Weighted clusters for the spin-1/2 ring-exchange model on the trellis lattice, J = (1, 0.3, 0.5), K = 0.2

Spins 1/2 sit on the infinite trellis lattice (3³.4²). Its 2D cell has two sites (A1, A2), and A1(1,0) is A1 shifted by (1,0) cells. Each cell's five bonds form three symmetry classes:
class 1, J₁ = 1: A1–A1(1,0), A2–A2(1,0) (making chains)
class 2, J₂ = 0.3: A1–A2, A1–A2(1,0) (making chains)
class 3, J₃ = 0.5: A1–A2(0,1) (making dimers)
H = Σ J Sᵢ·Sⱼ + K Σ R counts each bond once, with K = 0.2 and ħ = 1. Each cell has a term R on the ring A1–A1(1,0)–A2(1,1)–A2(0,1). It is the cyclic permutation of the four spins plus its inverse. Bound the ground-state energy per site, e.

Bounds are rounded outwards (lower ones down, upper ones up). Gaps and percentages come from the printed numbers.

Let c₁, c₂, c₃ be the means of ⟨S·S⟩ over each class and r that of ⟨R⟩ over the rings. Then e = c₁ + 0.3 c₂ + 0.25 c₃ + 0.1 r. One bond has S·S = −3/4, 1/4 at total spin 0, 1, with levels −0.75, 0.25 in class 1; −0.225, 0.075 in class 2; −0.375, 0.125 in class 3. R lies between −2 and 2. Term by term, e ≥ −0.75 − 0.225 − (1/2) × 0.375 − (1/2) × 0.4 = −1.3625.

Any state bounds e from above. These repeat a unit along the given cell vectors, perhaps with commuting or disjoint gates on top, so that interval arithmetic can evaluate them on the infinite lattice.
optimized unit | repeated by | e ≤
22 unentangled spins | (5,−1) (1,2) | −0.3126
one 16-site cluster | (3,1) (2,−2) | −0.4560
one 16-site cluster joined by one 4-site and two 3-site gates | (3,1) (2,−2) | −0.4704

For Anderson's cluster bound, spread one cell's total couplings, 2 for c₁, 0.6 for c₂, 0.5 for c₃ and 0.2 for r, over the matching terms in a cluster, to make an operator W. Averaged over its symmetry copies, ⟨W⟩ = 2e in the ground state, so e ≥ λ/2 for its lowest eigenvalue λ. The weights can be tuned, and other terms added with weights that cancel over equivalent places, since neither changes that average. These are six of 50 clusters tried with tuned weights, each the best trade-off of bound and simplicity in its size range, except III, picked as a weaker contrast:
I, a class-3 bond with five of its eight neighbours: A1, A2(0,1), A1(−1,0), A2(−1,1), A1(−1,1), A1(0,1), A2(1,1)
II, a class-1 bond with five of its seven neighbours and two further sites: A1, A1(1,0), A2(1,0), A2(0,1), A2(1,1), A1(−1,0), A1(2,0), A2(−1,1), A2(2,1)
III, a class-3 bond with its eight neighbours: A1, A2(0,1), A1(1,0), A1(−1,0), A2(1,1), A2(−1,1), A2, A1(0,1), A2(1,0), A1(−1,1)
IV, a triangle with six of its seven neighbours and two further sites: A1, A2, A2(1,0), A1(1,0), A1(−1,0), A2(−1,0), A2(2,0), A1(0,−1), A1(1,−1), A1(−1,−1), A1(2,−1)
V, a triangle with six of its seven neighbours and three further sites: A1, A2, A2(1,0), A1(0,−1), A1(1,−1), A2(1,−1), A1(1,0), A1(−1,0), A2(−1,0), A2(2,0), A1(−1,−1), A1(2,−1)
VI, a square with its ten neighbours: A1, A1(1,0), A2(1,1), A2(0,1), A1(0,1), A2(1,0), A2, A1(1,1), A1(−1,1), A2(2,0), A1(−1,0), A1(2,0), A2(−1,1), A2(2,1)

The table has certified lower bounds on e, with the number of free weights in brackets. The gap is from a row's best bound to the best trial state's energy, relative to 0.4954, that state's depth below the infinite-temperature energy 0.025.
cluster | sites | bonds by class | equal weights | tuned weights | added pair terms | added four-site terms | gap | seconds
I | 7 | 4+4+2 | −0.6973 | −0.5764 (7) | −0.5712 (12) | −0.5709 (38) | 20% | 0.1
II | 9 | 6+2+4 | −0.5583 | −0.5310 (5) | −0.5274 (10) | −0.5226 (68) | 11% | 1
III | 10 | 6+8+3 | −0.6775 | −0.5719 (3) | −0.5702 (4) | −0.5699 (14) | 20% | 0.3
IV | 11 | 8+6+4 | −0.5604 | −0.5221 (8) | −0.5190 (18) | not run | 9.8% | 0.5
V | 12 | 8+8+4 | −0.5600 | −0.5204 (9) | −0.5184 (22) | not run | 9.7% | 1
VI | 14 | 10+12+4 | −0.5841 | −0.5190 (6) | −0.5176 (13) | not run | 9.5% | 4
On VI, tuned weights close 57% of the gap from −0.5841 and added pair terms 1.2%. The 9 sites of II beat the 10 of III by 0.0473.

Number the sites of VI from 1 to 14. Each row's terms share its weight evenly.
for | terms | equal weight | mean in a ground state of that W | tuned weight
c₁ | 1–2, 3–4 | 0.4 | −0.386 | 0.938
c₁ | 1–11, 2–12, 3–14, 4–13 | 0.8 | −0.266 | 1.051
c₁ | 5–8, 5–9, 6–7, 6–10 | 0.8 | −0.496 | 0.011
c₂ | 1–6, 2–6, 3–5, 4–5 | 0.2 | −0.007 | 0.3
c₂ | 1–7, 2–10, 3–8, 4–9 | 0.2 | −0.024 | 0.198
c₂ | 7–11, 8–14, 9–13, 10–12 | 0.2 | −0.057 | 0.102
c₃ | 1–4, 2–3 | 0.25 | −0.070 | 0.486
c₃ | 11–13, 12–14 | 0.25 | −0.425 | 0.014
r | 1–2–3–4 | 1/15 | −0.923 | 0.088
r | 2–12–14–3, 11–1–4–13 | 2/15 | −1.510 | 0.112
Equal weights let c₁ be −0.496 on 5–8 but −0.266 on the equivalent 1–11. Tuning gives these two terms the weights 0.0028 and 0.26, and both means become −0.423 in a mixture of the tuned W's lowest states. For total Sᶻ = 0, 1, 2, 3, 4, W's lowest levels are −1.0380, −1.0376, −1.0349, −1.0315, −1.0059, and no other sector goes below the least of them. With these rounded weights, interval Cholesky factorization proves W ≥ −1.0380, so e ≥ −0.5190.

That optimum still tells apart operators that the lattice makes equivalent. Added terms equalize the set below, the best of up to four tried, using two of the seven further free weights.
added terms | mean beforehand | weight
S·S on 1–5, 2–5, 3–6, 4–6 | −0.009 | 0.008
S·S on 1–9, 2–8, 3–10, 4–7 | 0.036 | 0.032
S·S on 7–13, 8–12, 9–11, 10–14 | −0.113 | −0.04
The ten earlier weights are now 0.98, 1.007, 0.013, 0.262, 0.255, 0.083, 0.54, −0.04, 0.097, 0.103. With this rounding, W ≥ −1.0354, so e ≥ −0.5177, a gain of 0.0013. The table's −0.5176 comes from a separate certificate, with all 13 free weights tuned to seven decimals.

The best lower bound is the table's entry for VI with added pair terms, whose certificate isn't printed. So −0.5176 ≤ e ≤ −0.4704, which is 0.1578 to 0.2050 below the unentangled state's −0.3126. Diagonalizing 20 sites with periods (4,−2) (3,1) gives an uncertified −0.4881.
uncertified mean | optimum of cluster VI | best trial state | difference × coefficient in e
c₁ | −0.4297 | −0.3976 | 0.0321
c₂ | −0.0191 | −0.0019 | 0.0052
c₃ | −0.1705 | −0.1632 | 0.0018
r | −0.3953 | −0.3147 | 0.0081
The last column adds up to 0.0472, which is cluster VI's gap.

Retuning cluster V, without added terms, at other values of K gives these bounds, beside its uncertified means:
K | e ≥ | c₁ | c₂ | c₃ | r
−0.4 | −0.7302 | −0.36 | −0.02 | −0.43 | 1.30
−0.2 | −0.6102 | −0.41 | −0.02 | −0.34 | 1.07
0 | −0.5277 | −0.47 | −0.02 | −0.21 | 0.51
0.4 | −0.6168 | −0.30 | −0.06 | −0.16 | −1.31
0.6 | −0.7632 | −0.24 | −0.05 | −0.17 | −1.57
1 | −1.0938 | −0.19 | −0.04 | −0.18 | −1.70
Used as a trial state at another K, the original ground state has energy e + (0.5 r)(K − 0.2), which can't be below that row's bound. Since e ≤ −0.4704, K = 0.4 gives r ≥ (−0.6168 + 0.4704)/0.1 ≥ −1.464 and K = 0 gives r ≤ (−0.5277 + 0.4704)/(−0.1) ≤ 0.573.